A donor in a flat parabolic wire and a perpendicular magnetic field

The confinement has ω_x = 0.5, and B = 1 lies along z. In effective atomic units and without spin, H = ½(p + A)² + 0.125x² − 1/r, with A = (0, x). Enclose E, the second level with even parity under (x, y) → (−x, −y), in the 2D continuum.

Bounds, including intermediate ones, are rounded outwards (lower ones down, upper ones up), and each ε up to which W ≥ 0 is proved is rounded down. Gaps and percentages come from the printed numbers.

Expanded, H = H₀ − 1/r with H₀ = ½p² + 0.625x² + x p_y. Its normal modes have Ω⁴ − 1.25Ω² = 0, or Ω = 0 and 1.118. So its spectrum in the sector starts at E₀ ≈ 0.5590.

Giving 0.095p² to the attraction puts its level n = 3/2 at −(2/9)/0.19. Then H₀ − 0.095p² has Ω⁴ − 1.0125Ω² = 0, or Ω = 0 and 1.0062, so it's at least 0.5031. Together, E ≥ −0.6665.

To prove E ≥ ε, show that H − ε has at most one negative eigenvalue. For a share t of the kinetic energy, write H − ε = [t(p² + λ²)/2 − 1/r] + W. The bracket is diagonal in the Sturmians, which are Coulomb functions with the common exponent λ and ⟨1/r⟩ = 1. Its entries are tλn − 1, with n = radial nodes + |m| + ½, so only the first few are negative. If W ≥ 0, then W ≥ WP(PWP)⁻¹PW for any projector P (Aronszajn), and with P on a few Sturmians that leaves a finite matrix. For one function φ, with w = ⟨s, Wφ⟩ on each Sturmian s, the determinant changes sign, so that one negative eigenvalue is lifted, if ⟨φ, Wφ⟩ + Σw²/(tλn − 1) < 0. Sturmians left out of a table have w = 0.

Take t = 0.19, λ = 2.5 and ε = −0.1. Then H₀ − 0.095p² has Ω⁴ − 1.0125Ω² = 0, or Ω = 0 and 1.00623, so it's at least 0.50311. That is at least ε + tλ²/2 = 0.49375, so W ≥ 0. For the single Sturmian φ with n, m = 3/2, 0,
  Wφ = [3.0375/r − 3.025 + 0.625x² + x p_y]φ.
The table has each operator's element between s and φ at λ = 1. By scaling, w is their sum with the weights −3.025/2.5 = −1.21, 0.625/2.5³ = 0.04 and 1/2.5 = 0.4, plus 3.0375 for s = φ.
s (n, m) | overlap | x² | x p_y | w | tλn − 1 | w²/(tλn − 1)
1/2, 0 | −1/2 | −9/8 | 0 | 0.5600 | −0.7625 | −0.4113
3/2, 0 | 3/2 | 39/8 | 0 | 1.418 | −0.2875 | −6.994
5/2, 0 | −1 | −63/8 | 0 | 0.8950 | 0.1875 | 4.272
5/2, 2 | 0 | −25√6/16 | −√6/4 | −0.3980 | 0.1875 | 0.8448
5/2, −2 | 0 | −25√6/16 | √6/4 | 0.09186 | 0.1875 | 0.04500
7/2, 0 | 0 | 45/8 | 0 | 0.2250 | 0.6625 | 0.07642
7/2, 2 | 0 | 11√30/16 | √30/8 | 0.4245 | 0.6625 | 0.2720
7/2, −2 | 0 | 11√30/16 | −√30/8 | −0.1232 | 0.6625 | 0.02291
9/2, 0 | 0 | −3/2 | 0 | −0.06000 | 1.1375 | 0.0032
9/2, 2 | 0 | −3√10/8 | 0 | −0.04743 | 1.1375 | 0.0020
9/2, −2 | 0 | −3√10/8 | 0 | −0.04743 | 1.1375 | 0.0020
The last column and ⟨φ, Wφ⟩ = 1.418 add up to −0.45 < 0. That lifts one of the two negative eigenvalues, so E ≥ −0.1.

Now P takes all Sturmians with n ≤ N. The upper bound is Rayleigh–Ritz's in the same shells, with its own λ, and both are checked in interval arithmetic.
N | functions | λ | t | lower | upper | gap/binding | seconds, given λ
3/2 | 2 | 2.1 | 0.2 | 0.05 | 1.4 | 3.6 | 0.01
5/2 | 5 | 1.9 | 0.195 | 0.149 | 0.49 | 0.91 | 0.01
9/2 | 13 | 1.9 | 0.184 | 0.171 | 0.279 | 0.29 | 0.02
13/2 | 25 | 1.9 | 0.181 | 0.1791 | 0.213 | 0.091 | 0.02
19/2 | 50 | 1.9 | 0.1794 | 0.1823 | 0.1912 | 0.024 | 0.04
27/2 | 98 | 1.9 | 0.1785 | 0.1843 | 0.18605 | 0.0047 | 0.07
39/2 | 200 | 3 | 0.078 | 0.18544 | 0.185579 | 3.7e-4 | 0.07
55/2 | 392 | 4 | 0.045 | 0.1855644 | 0.18556629 | 5.1e-6 | 0.2
73/2 | 685 | 4 | 0.045 | 0.1855662134 | 0.1855662191 | 1.5e-8 | 0.8
With E₀ ≈ 0.55901699437, the binding energy obeys 0.3734507752 ≤ E₀ − E ≤ 0.3734507810, and relative gaps use its lower end. The earlier lower bounds fall short of the best upper one by 228% (shared kinetic energy) and 76% (one-function projection).

Keeping only the lowest angular momenta, at N = 39/2 and the same λ, with t searched afresh:
max abs(m) | its weight in ψ at N = 73/2 (uncertified) | lower | upper
0 | 0.3518 | −0.08 | 1.11
2 | 0.5907 | 0.128 | 0.31
4 | 0.0440 | 0.169 | 0.223
6 | 0.0102 | 0.1795 | 0.199
8 | 0.0025 | 0.1810 | 0.1900

At N = 39/2 and λ = 3, a small t leaves more Sturmians with tλn < 1, and a large t makes W ≥ 0 fail sooner:
t | 1/(tλ) | W ≥ 0 is proved up to ε = | lower
0.008 | 41.7 | 0.5207 | none found
0.02 | 16.7 | 0.4633 | 0.152
0.04 | 8.33 | 0.3677 | 0.18503
0.078 | 4.27 | 0.1857 | 0.18544
0.13 | 2.56 | −0.0636 | −0.064

The best Ritz function's moments (uncertified) are ⟨1/r⟩ ≈ 0.511, ⟨x²⟩ ≈ 0.921, ⟨y²⟩ ≈ 4.97 and ⟨L_z⟩ ≈ −0.499.

Other levels, bounded the same way:
sector | level | lower | upper | level − E ≥ | ≤
odd m | 1 | −0.07046 | −0.07045 | −0.25603 | −0.25601
even m | 1 | −1.93425 | −1.93415 | −2.11982 | −2.11971

Varying B:
B | E₀ | binding at least | at most
0.35 | 0.3052 | 0.24700 | 0.24701
0.7 | 0.4301 | 0.30471 | 0.30472
1 | 0.5590 | 0.37345 | 0.37346
1.4 | 0.7433 | 0.46597 | 0.46598